Building the Kantorovich potential of five atoms on 13 sites of a square lattice

A finite lattice model has five atoms, at most one per site. The sites are A (4,0), B (0,1), C (1,1), D (2,1), E (3,1), F (4,1), G (1,2), H (2,2), J (3,2), K (1,3), L (2,3), M (2,4), P (3,4):

          A
  B C D E F
    G H J
    K L
      M P

The soft-core pair energy 100/(1 + r⁶/64) is rounded to w = 98, 89, 50, 34, 11, 8, 6, 3, 2, 1, 1, 1 at squared distances r² = 1, 2, 4, 5, 8, 9, 10, 13, 16, 17, 18, 20. The mean occupations are ρ = A 0.05, B 0.1, C 0.4, D 0.6, E 0.45, F 0.2, G 0.5, H 0.8, J 0.65, K 0.35, L 0.55, M 0.2, P 0.15. A plan is a mixture of configurations (lists of occupied sites) with these means, and V is the least mean repulsion of any plan. No quantum state with these occupations has less.

The pair energies are
  B  C  D  E  F  G  H  J  K  L  M  P
A 1  6 34 89 98  3 11 34  1  3  1  1
B   98 50  8  2 89 34  6 34 11  3  1
C      98 50  8 98 89 34 50 34  6  3
D         98 50 89 98 89 34 50  8  6
E            98 34 89 98 11 34  6  8
F                6 34 89  3 11  3  6
G                  98 50 98 89 34 11
H                     98 89 98 50 34
J                        34 89 34 50
K                           98 89 34
L                              98 89
M                                 98

Given any potential u on the sites, call a configuration's repulsion minus its sum of u its net energy. If c is the lowest of the 1287 net energies, averaging gives V ≥ c + Σ u_i ρ_i. Start from u = 0. The lowest configuration is ABFKP, so V ≥ c = 1 + 98 + 1 + 1 + 2 + 34 + 1 + 3 + 6 + 34 = 181.

If every lowest configuration has at most k atoms in a set S, but ρ(S) > k, raising u on S by δ gains δ(ρ(S) − k), until a fuller configuration ties. Each step scans many sets for an S with a large gain. It lists the configurations that are lowest, then one that ties with them soonest and its present net energy.
1. S = ADEFGHJKL has ρ = 4.15 but gets 3 from ABFKP. AFGKP has 4 there, at 261, so δ = 80. Now u = (80, 0, 0, 80, 80, 80, 80, 80, 80, 80, 80, 0, 0), c = −59, V ≥ 273.
2. S = CDGHJL has ρ = 3.5 but gets at most 1 from ABFKP, AFGKP. ADFKL has 2 there, at 382 − 80 − 80 − 80 − 80 − 80 = −18, so δ = 41. Now u = (80, 0, 41, 121, 80, 80, 121, 121, 121, 80, 121, 0, 0), c = −100, V ≥ 375.5.
3. S = CDEFGHJKLM has ρ = 4.7 but gets at most 4 from ADFKL, AFGHP, AFGKP. CDFKL has 5 there, at 436 − 41 − 121 − 80 − 80 − 121 = −7, so δ = 93. Now u = (80, 0, 134, 214, 173, 173, 214, 214, 214, 173, 214, 93, 0), c = −472, V ≥ 440.6.
4. S = BCDEGHJKLMP has ρ = 4.75 but gets at most 4 from ADFKL, CDFKL. CEGJM has 5 there, at 444 − 134 − 173 − 214 − 214 − 93 = −384, so δ = 88. Now u = (80, 88, 222, 302, 261, 173, 302, 302, 302, 261, 302, 181, 88), c = −824, V ≥ 506.6.
5. S = ABHP has ρ = 1.1 but gets none from CDFKL, CEGJM. ADGJM has 1 there, at 376 − 80 − 302 − 302 − 302 − 181 = −791, so δ = 33. Now u = (113, 121, 222, 302, 261, 173, 302, 335, 302, 261, 302, 181, 121), c = −824, V ≥ 542.9.
6. S = BCDGHJLP has ρ = 3.75 but gets 3 from ADGJM, BEJKL, CDFKL, CEGJM, DEGKP. ACGJL has 4 there, at 440 − 113 − 222 − 302 − 302 − 302 = −801, so δ = 23. Now u = (113, 144, 245, 325, 261, 173, 325, 358, 325, 261, 325, 181, 144), c = −893, V ≥ 560.15.
7. S = CDHJ has ρ = 2.45 but gets at most 2 from ACGJL, ADGJM, BEJKL, CDFKL, CEGJM, DEGKP, DFGHP. CDJKL has 3 there, at 610 − 245 − 325 − 325 − 261 − 325 = −871, so δ = 22. Now u = (113, 144, 267, 347, 261, 173, 325, 380, 347, 261, 325, 181, 144), c = −937, V ≥ 570.05.
8. S = EH has ρ = 1.25 but gets at most 1 from ACGJL, ADGJM, CDFKL, CDJKL, CEGJM, DFGHP. EGHJM has 2 there, at 591 − 261 − 325 − 380 − 347 − 181 = −903, so δ = 34. Now u = (113, 144, 267, 347, 295, 173, 325, 414, 347, 261, 325, 181, 144), c = −971, V ≥ 578.55.
9. S = CDEGHKL has ρ = 3.65 but gets 3 from CEGJM, DFGHP, EGHJM. CEJKL has 4 there, at 532 − 267 − 295 − 347 − 261 − 325 = −963, so δ = 8. Now u = (113, 144, 275, 355, 303, 173, 333, 422, 347, 269, 333, 181, 144), c = −995, V ≥ 583.75.
10. S = BCDGHJK has ρ = 3.4 but gets 3 from CEGJM, CEJKL, DFGHP, EGHJM. DGHJM has 4 there, at 648 − 355 − 333 − 422 − 347 − 181 = −990, so δ = 5. Now u = (113, 149, 280, 360, 303, 173, 338, 427, 352, 274, 333, 181, 144), c = −1010, V ≥ 585.75.
11. S = BCDEFHJ has ρ = 3.2 but gets 3 from CEGJM, CEJKL, DFGHP, DGHJM, EGHJM. BDFHL has 4 there, at 438 − 149 − 360 − 173 − 427 − 333 = −1004, so δ = 6. Now u = (113, 155, 286, 366, 309, 179, 338, 433, 358, 274, 333, 181, 144), c = −1028, V ≥ 586.95.
12. S = BCGHKLMP has ρ = 3.05 but gets 3 from BDFHL, BEHJK, CEGJM, CEJKL, DFGHP, DGHJM, EGHJM. CGHJM has 4 there, at 591 − 286 − 338 − 433 − 358 − 181 = −1005, so δ = 23. Now u = (113, 178, 309, 366, 309, 179, 361, 456, 358, 297, 356, 204, 167), c = −1097, V ≥ 588.1.
13. S = ADEGHKL has ρ = 3.3 but gets at most 3 from BDFHL, BEHJK, CEGJM, CEJKL, CGHJM, DFGHP, DGHJM, EGHJM. BDEHL has 4 there, at 570 − 178 − 366 − 309 − 456 − 356 = −1095, so δ = 2. Now u = (115, 178, 309, 368, 311, 179, 363, 458, 358, 299, 358, 204, 167), c = −1103, V ≥ 588.7.
14. S = BCDGHJKLP has ρ = 4.1 but gets at most 4 from BDEHL, BDFHL, BEHJK, CEJKL, DFGHL, DFGHP, DGHJM, EGHJM. BDHJL has 5 there, at 623 − 178 − 368 − 458 − 358 − 358 = −1097, so δ = 6. Now u = (115, 184, 315, 374, 311, 179, 369, 464, 364, 305, 364, 204, 173), c = −1127, V ≥ 589.3.
15. S = CH has ρ = 1.2 but gets 1 from BDEHL, BDFHL, BDHJL, BEHJK, CEJKL, DFGHL, DFGHP, DGHJM. ACHJL has 2 there, at 496 − 115 − 315 − 464 − 364 − 364 = −1126, so δ = 1. Now u = (115, 184, 316, 374, 311, 179, 369, 465, 364, 305, 364, 204, 173), c = −1128, V ≥ 589.5.
16. S = ACDEGHK has ρ = 3.15 but gets at most 3 from ACHJL, BDEHL, BDFHL, BDHJL, BEHJK, CDFHL, CEJKL, CFGHL, DFGHL, DFGHP, DGHJM. DEGHP has 4 there, at 565 − 374 − 311 − 369 − 465 − 173 = −1127, so δ = 1. Now u = (116, 184, 317, 375, 312, 179, 370, 466, 364, 306, 364, 204, 173), c = −1131, V ≥ 589.65.
17. S = BCDGHJKLP has ρ = 4.1 but gets 4 from ACHJL, BDEHL, BEHJK, CDFHL, CEJKL, CFGHL, DEGHP, DEHKP, DFGHL, DFGHP, DGHJM. BDHJL has 5 there, at 623 − 184 − 375 − 466 − 364 − 364 = −1130, so δ = 1. Now u = (116, 185, 318, 376, 312, 179, 371, 467, 365, 307, 365, 204, 174), c = −1135, V ≥ 589.75.

No set is short now, yet the lowest configurations still can't be mixed into ρ. Maximizing over all potentials at once, a linear program, gives u = (108, 177, 318, 376, 318, 182, 371, 481, 376, 307, 371, 202, 177), c = −1158 and V ≥ 590.55. Its lowest configurations do yield a plan, which attains that bound:
probability | configuration | repulsion | sum of u
0.2 | CEJKL | 50 + 34 + 50 + 34 + 98 + 11 + 34 + 34 + 89 + 98 = 532 | 1690
0.2 | DGHJM | 89 + 98 + 89 + 8 + 98 + 50 + 34 + 98 + 50 + 34 = 648 | 1806
0.15 | DFGHL | 50 + 89 + 98 + 50 + 6 + 34 + 11 + 98 + 89 + 98 = 623 | 1781
0.1 | BDHJL | 50 + 34 + 6 + 11 + 98 + 89 + 50 + 98 + 98 + 89 = 623 | 1781
0.1 | CEHJK | 50 + 89 + 34 + 50 + 89 + 98 + 11 + 98 + 89 + 34 = 642 | 1800
0.1 | DEGHP | 98 + 89 + 98 + 6 + 34 + 89 + 8 + 98 + 11 + 34 = 565 | 1723
0.05 | ACHJL | 6 + 11 + 34 + 3 + 89 + 34 + 34 + 98 + 98 + 89 = 496 | 1654
0.05 | CFGHL | 8 + 98 + 89 + 34 + 6 + 34 + 11 + 98 + 89 + 98 = 565 | 1723
0.05 | DEHKP | 98 + 98 + 34 + 6 + 89 + 11 + 8 + 89 + 34 + 34 = 501 | 1659
Hence V = 0.2·532 + 0.2·648 + 0.15·623 + 0.1·623 + 0.1·642 + 0.1·565 + 0.05·496 + 0.05·565 + 0.05·501 = 590.55, which is 140.24 below the mean field, Σ_{i<j} w_ij ρ_i ρ_j ≈ 730.79. Relative to that 140.24, the gap was 292% initially, 60% after step 4, 4.8% after step 9, 1.3% after step 13 and 0.57% after step 17.

A state with this density exceeds V by its mean net energy above c. The next configurations are CGHJM (1 above), EGHJM (1 above), DFGHP (3 above), DEHKL (4 above), EGHJK (4 above) and BDEHL (5 above), which ties with two others. So any state with this density, quantum or classical, whose repulsion is at most 590.65 has at least 90% of its probability on the 14 lowest ones.